First hole band in a continuum model of twisted bilayer MoTe₂ at 3°

Take a moiré period of 6.7 nm and a mass of 0.6 mₑ, rounded so that a wave p = (h, j), in reciprocal vectors 60° apart, costs 74|p|² = 74(h² + hj + j²) meV. Summing over g = (1, 0), (−1, 1), (0, −1), and with illustrative couplings, one valley's holes see −42 Σ cos(g·r + 90°) in layer 1 and −42 Σ cos(g·r − 90°) in layer 2. Tunnelling out of layer 2 multiplies by −6 Σ exp(iq·r), over q = (−1/3, −1/3), (2/3, −1/3), (−1/3, 2/3). Bloch vector k has p = k + G + K in layer 1 and k + G − K in layer 2, with K = (1/3, 1/3). G is any reciprocal vector. With bands E₁(k) ≤ E₂(k) ≤ …, bound the first one's width W and the gap Δ = min E₂ − max E₁, and test whether the band is topological.

Bounds not marked as approximate are rounded outwards (lower ones down, upper ones up), scaled squared distances up and margins down. Percentages and bounds on W and Δ come from the printed numbers.

The potential is at least −109.2 and the tunnelling at most 18 in norm, so H ≥ 74|p|² − 127.2. Using that on the waves beyond a cutoff, in the Schur complement, gives a lower matrix to set against Ritz's. At Γ and ±K, combine each wave with its turns by 120°, which takes (1, 0) to (−1, 1), and by 240°, weighted by 1, ωᵐ and ω²ᵐ, with ω = exp(2πi/3). H conserves this rotation index m, and the waves with |p|² ≤ 1/3 give these small matrices:

k | m | layer: diagonal entry | size of coupling | lowest level ≤ | with more waves
Γ | 0 | 1: 74/3 − 42 cos 90° = 74/3; 2: 74/3 − 42 cos 90° = 74/3 | 12 | 12.67 | [7.28, 7.29]
Γ | 1 | 1: 74/3 − 42 cos 210° ≈ 61.04; 2: 74/3 − 42 cos 210° ≈ 61.04 | 6 | 55.04 | [24.88, 24.89]
Γ | 2 | 1: 74/3 − 42 cos 330° ≈ −11.706; 2: 74/3 − 42 cos 330° ≈ −11.706 | 6 | −17.70 | [−31.34, −31.33]
K | 0 | 1: 74/3 − 42 cos 90° = 74/3; 2: 0 | 6√3 | −3.79 | [−33.49, −33.48]
K | 1 | 1: 74/3 − 42 cos 330° ≈ −11.706 | – | −11.70 | [−29.41, −29.40]
K | 2 | 1: 74/3 − 42 cos 210° ≈ 61.04 | – | 61.04 | [29.94, 29.95]

Inversion with the layers swapped gives −K the levels of K, with the same m. In the whole zone |k| ≤ 1/√3, and one lower matrix serves for all levels below −26 if the omitted waves lie higher:

waves | omitted waves at least | upper − lower for E₁ and E₂ at the corners
24 | 74(√(13/3) − 1/√3)² − 127.2 ≈ 40 | up to about 6.9
42 | 74(√(19/3) − 1/√3)² − 127.2 ≈ 151 | up to about 0.36
72 | 74(√(31/3) − 1/√3)² − 127.2 ≈ 387 | up to about 0.0060
108 | 74(√(49/3) − 1/√3)² − 127.2 ≈ 761 | up to about 2.4×10⁻⁵

The symmetry k → −k, the rotations and a mirror with complex conjugation leave 1/12 of the zone, a triangle with corners Γ = (0, 0), M = (1/2, 0) and K = (1/3, 1/3). Cut it into cells, and let μ ≤ E₁ be the lower matrix's least eigenvalue. For any point c, μ − 74|k − c|² is concave in k, so its least value at the corners bounds the whole cell. With rounded entries, four triangles give E₁ ≥ −34.66:

corners | μ there | c | 74 × squared distance to c | least difference
Γ, (1/4, 0), (1/6, 1/6) | −31.34, −32.02, −32.28 | (0.1, 0.1) | 2.22, 1.30, 0.99 | −33.56
(1/6, 1/6), (1/3, 1/12), K | −32.28, −32.54, −33.49 | (0.27, 0.27) | 2.38, 2.01, 0.90 | −34.66
(1/4, 0), M, (1/6, 1/6) | −32.02, −32.52, −32.28 | (0.34, 0.08) | 1.61, 1.43, 1.67 | −33.95
(1/3, 1/12), M, K | −32.54, −32.52, −33.49 | (0.4, 0.19) | 1.70, 2.01, 1.15 | −34.64

From above, freeze each cell's lowest state at its centre. Its energy is convex in k, so the corners prove E₁ ≤ −29.94:

corners | frozen state's energy there
Γ, (1/4, 0), (1/12, 1/12) | −29.94, −30.74, −31.41
(1/12, 1/12), (1/4, 0), (1/6, 1/6) | −31.07, −31.45, −31.71
(1/6, 1/6), M, K | −30.46, −30.45, −31.79
(1/4, 0), M, (1/6, 1/6) | −31.31, −30.52, −31.10

E₂ is bounded from below like E₁, after adding to the lower matrix a large multiple of the projector on the centre's lowest state, which has rank one. Conversely, E₁ ≤ −33.48657 at K, E₁ ≥ −31.33341 at Γ and E₂ ≤ −30.16096 at M, so Δ ≤ 1.17245 and W ≥ 2.15316. The slack is the distance to that, as a share of it. Now bisect the worst cell repeatedly, each half keeping its parent's bound if that is better. Here the corner values and distances aren't rounded.

triangles, at most | min E₁ ≥ | max E₁ ≤ | min E₂ ≥ | W ≤ | slack | time
4 | −34.59 | −29.94 | −31.77 | 4.65 | 116% | 0.2 s
16 | −33.524 | −31.280 | −30.260 | 2.244 | 4.2% | 0.9 s
64 | −33.48659 | −31.33340 | −30.16100 | 2.15319 | 0.0014% | 3.8 s

So 2.15316 ≤ W ≤ 2.15319 and 1.17240 ≤ Δ ≤ 1.17245 meV. The band is isolated, with Δ/W ≥ 0.54, and has m = 2, 0 and 0 at Γ, K and −K. Up to sign, their sum is the Chern number modulo 3, so it isn't zero.

As the bias (half of which is added to layer 1, and half taken from the last layer) varies from its 0 meV, these are the lowest state's m and the least margin by which it lies below the next:

bias | Γ | K | −K
0 | 2, by 3.9 | 0, by 4.0 | 0, by 4.0
5 | 2, by 6.3 | 0, by 9.0 | 1, by 0.82
15 | 2, by 15 | 0, by 18 | 1, by 10
40 | 2, by 40 | 0, by 43 | 1, by 33
80 | 2, by 45 | 0, by 76 | 1, by 45

So bands 1 and 2 touch at −K between 0 and 5.